Two-sided bounds for a Dirac particle in the soft-core Coulomb potential

In the continuum in two dimensions (ħ = c = 1, unit mass), the radial Dirac equations are G′ + κG/r = (1 + E − V)F and F′ − κF/r = (1 − E + V)G, with V = −1.2/√(r² + 25). Bound the lowest level above −1 for κ = −1/2, κ = −3/2 and κ = 1/2. Errors are relative to the binding energy 1 − E.

Bounds are rounded outwards (lower ones down, upper ones up). Errors come from the printed numbers.

Eliminating F shows that Q = ∫[(G′ + κG/r)²/(1 + E − V) + (1 − E + V)G²] dr vanishes on an eigenfunction. Its denominator is positive for E > −1, as V ≤ 0. Completing the square with any guess y(r) for −F/G gives Q ≥ ∫(1 + y²)(L − E)G² dr, where L = V + (1 − y² + y′ − 2κy/r)/(1 + y²). So E ≥ inf L. Since Q falls as E rises, any G with Q < 0 at a trial energy under 1 puts a level below it (Talman's minimax). Averages are taken in G². From a simple start, and with coefficients from convex optimization, each step adds the term that does best and can be rounded and proved in interval arithmetic, with near ties going to the shorter formula. A few of the others, picked by rank, are compared with it, using unrounded and uncertified optima. The tables give L at a few radii, the lower bound's error, and the time to round and prove it. Errors are measured from the middle of a validated node count's interval.

Take κ = −1/2.
1. With y = 0.1, L = V + (0.99 + 0.1/r)/1.01 ≥ 0.805, tightest at r ≈ 2.4.
2. Adding r/(100 + r²) removes 97% of the error. That gain would be 93% as large with e^(−0.2r) and 36% with 1/(1 + r). With y = 0.002 + 3.6r/(100 + r²), y′ + y/r = 0.002/r + 720/(100 + r²)² and L ≥ 0.83401, tightest at r ≈ 1.4 and 5.4.
3. Adding 1/(10 + r) removes 50% of the error. That gain would be 59% as large with e^(−0.2r) and 20% with r/√(25 + r²). With y = 0.14 + 2.52r/(100 + r²) − 1.4/(10 + r), y′ + y/r = 0.14/r + 504/(100 + r²)² − 14/(r(10 + r)²) and L ≥ 0.83449, tightest at r ≈ 2.3 and 5.4.
4. Adding r e^(−r) removes 57% of the error. That gain would be 93% as large with e^(−2r) and 49% with r/(2 + r). With y = 0.25 + 1.63r/(100 + r²) − 2.496/(10 + r) − 0.0055r e^(−r), y′ + y/r = 0.25/r + 326/(100 + r²)² − 24.96/(r(10 + r)²) + 0.0055(r − 2)e^(−r) and L ≥ 0.83476, tightest at r ≈ 3.2 and 6.2.
A node count gives 0.8349678 < E < 0.8349679.
step | L(0.4) | L(1.6) | L(3.4) | L(5.8) | L(10) | error | time
1 | 0.988 | 0.813 | 0.811 | 0.841 | 0.883 | 18% | 10 ms
2 | 0.83698 | 0.83414 | 0.83460 | 0.83410 | 0.8462 | 0.58% | 0.1 s
3 | 0.83691 | 0.83472 | 0.83463 | 0.83452 | 0.84092 | 0.29% | 0.2 s
4 | 0.83497 | 0.83523 | 0.83477 | 0.83478 | 0.83653 | 0.13% | 0.3 s
G = √r e^(−0.24r) has ⟨V⟩ ≈ −0.187639 and ⟨0.24²/(1.8408 − V)⟩ ≈ 0.028408, whose sum is below −0.1592, so E ≤ 0.8408 (3.5%). G = √r e^(−0.564√(r² + 64)) has ⟨V⟩ ≈ −0.19397766 and ⟨(0.564r/√(64 + r²))²/(1.835015 − V)⟩ ≈ 0.02899202, whose sum is below −0.164985, so E ≤ 0.835015 (0.029%). The Schrödinger equation gives about 0.8350376, rest mass included, which these bounds exclude even without the node count.

Take κ = −3/2. As V ≥ −1.2/r, E ≥ √(1 − (1.2/1.5)²) ≥ 0.600 (261%).
1. With y = 0.15, L = V + (0.9775 + 0.45/r)/1.0225 ≥ 0.874, tightest at r ≈ 5.1.
2. Adding e^(−0.2r) removes 95% of the error. That gain would be 95% as large with r/(4 + r²). With y = 0.205 − 0.205e^(−0.2r), y′ + 3y/r = 0.615/r + 0.041(r − 15)e^(−0.2r)/r and L ≥ 0.88841, tightest at r ≈ 6.4.
3. Adding r/(4 + r²) removes 84% of the error. That gain would be 93% as large with r/√(1 + r²). With y = 0.208 − 0.205e^(−0.2r) − 0.0347r/(4 + r²), y′ + 3y/r = 0.624/r + 0.041(r − 15)e^(−0.2r)/r − 0.0694(8 + r²)/(4 + r²)² and L ≥ 0.88911, tightest at r ≈ 3.8 and 10.
A node count gives 0.88924611 < E < 0.88924612.
step | L(2) | L(3.8) | L(6.2) | L(9.3) | L(10) | error | time
1 | 0.953 | 0.881 | 0.876 | 0.890 | 0.893 | 14% | 20 ms
2 | 0.89635 | 0.88947 | 0.88842 | 0.88858 | 0.88868 | 0.75% | 90 ms
3 | 0.88942 | 0.88911 | 0.88929 | 0.88913 | 0.88911 | 0.12% | 0.2 s
G = r^(3/2) e^(−0.29r) has ⟨V⟩ ≈ −0.149553 and ⟨0.29²/(1.8917 − V)⟩ ≈ 0.041217, whose sum is below −0.1083, so E ≤ 0.8917 (2.2%). G = r^(3/2) e^(−0.41√(r² + 36)) has ⟨V⟩ ≈ −0.152139058 and ⟨(0.41r/√(36 + r²))²/(1.889249 − V)⟩ ≈ 0.041387650, whose sum is below −0.110751, so E ≤ 0.889249 (0.0026%).

Take κ = 1/2.
1. With y = −0.94/r + 0.14, y′ − y/r = 1.88/r² − 0.14/r and L ≥ 0.872, tightest at r ≈ 5.0.
2. Adding e^(−0.2r) removes 99% of the error. That gain would be 93% as large with 1/(2 + r). With y = −0.929/r + 0.2008 − 0.2192e^(−0.2r), y′ − y/r = 1.858/r² − 0.2008/r + 0.04384(5 + r)e^(−0.2r)/r and L ≥ 0.88779, tightest at r ≈ 4.0 and 8.8.
A node count gives 0.88792692 < E < 0.88792693.
step | L(1) | L(3.6) | L(6) | L(9.2) | L(10) | error | time
1 | 1.045 | 0.881 | 0.875 | 0.890 | 0.893 | 14% | 50 ms
2 | 0.88794 | 0.88782 | 0.88789 | 0.88781 | 0.88786 | 0.12% | 0.2 s
G = r^(3/2) e^(−0.29r) has ⟨V⟩ ≈ −0.149553 and ⟨(2/r − 0.29)²/(1.8904 − V)⟩ ≈ 0.039914, whose sum is below −0.1096, so E ≤ 0.8904 (2.2%). G = r^(3/2) e^(−0.416√(r² + 36)) has ⟨V⟩ ≈ −0.152964135 and ⟨(2/r − 0.416r/√(36 + r²))²/(1.887929 − V)⟩ ≈ 0.040892532, whose sum is below −0.112071, so E ≤ 0.887929 (0.0019%).

Without the node counts, the best bounds above put E(−3/2) − E(−1/2) between 0.05409 and 0.05449, and E(1/2) − E(−3/2) between −0.00146 and −0.00118, which fixes the sign of this spin–orbit splitting.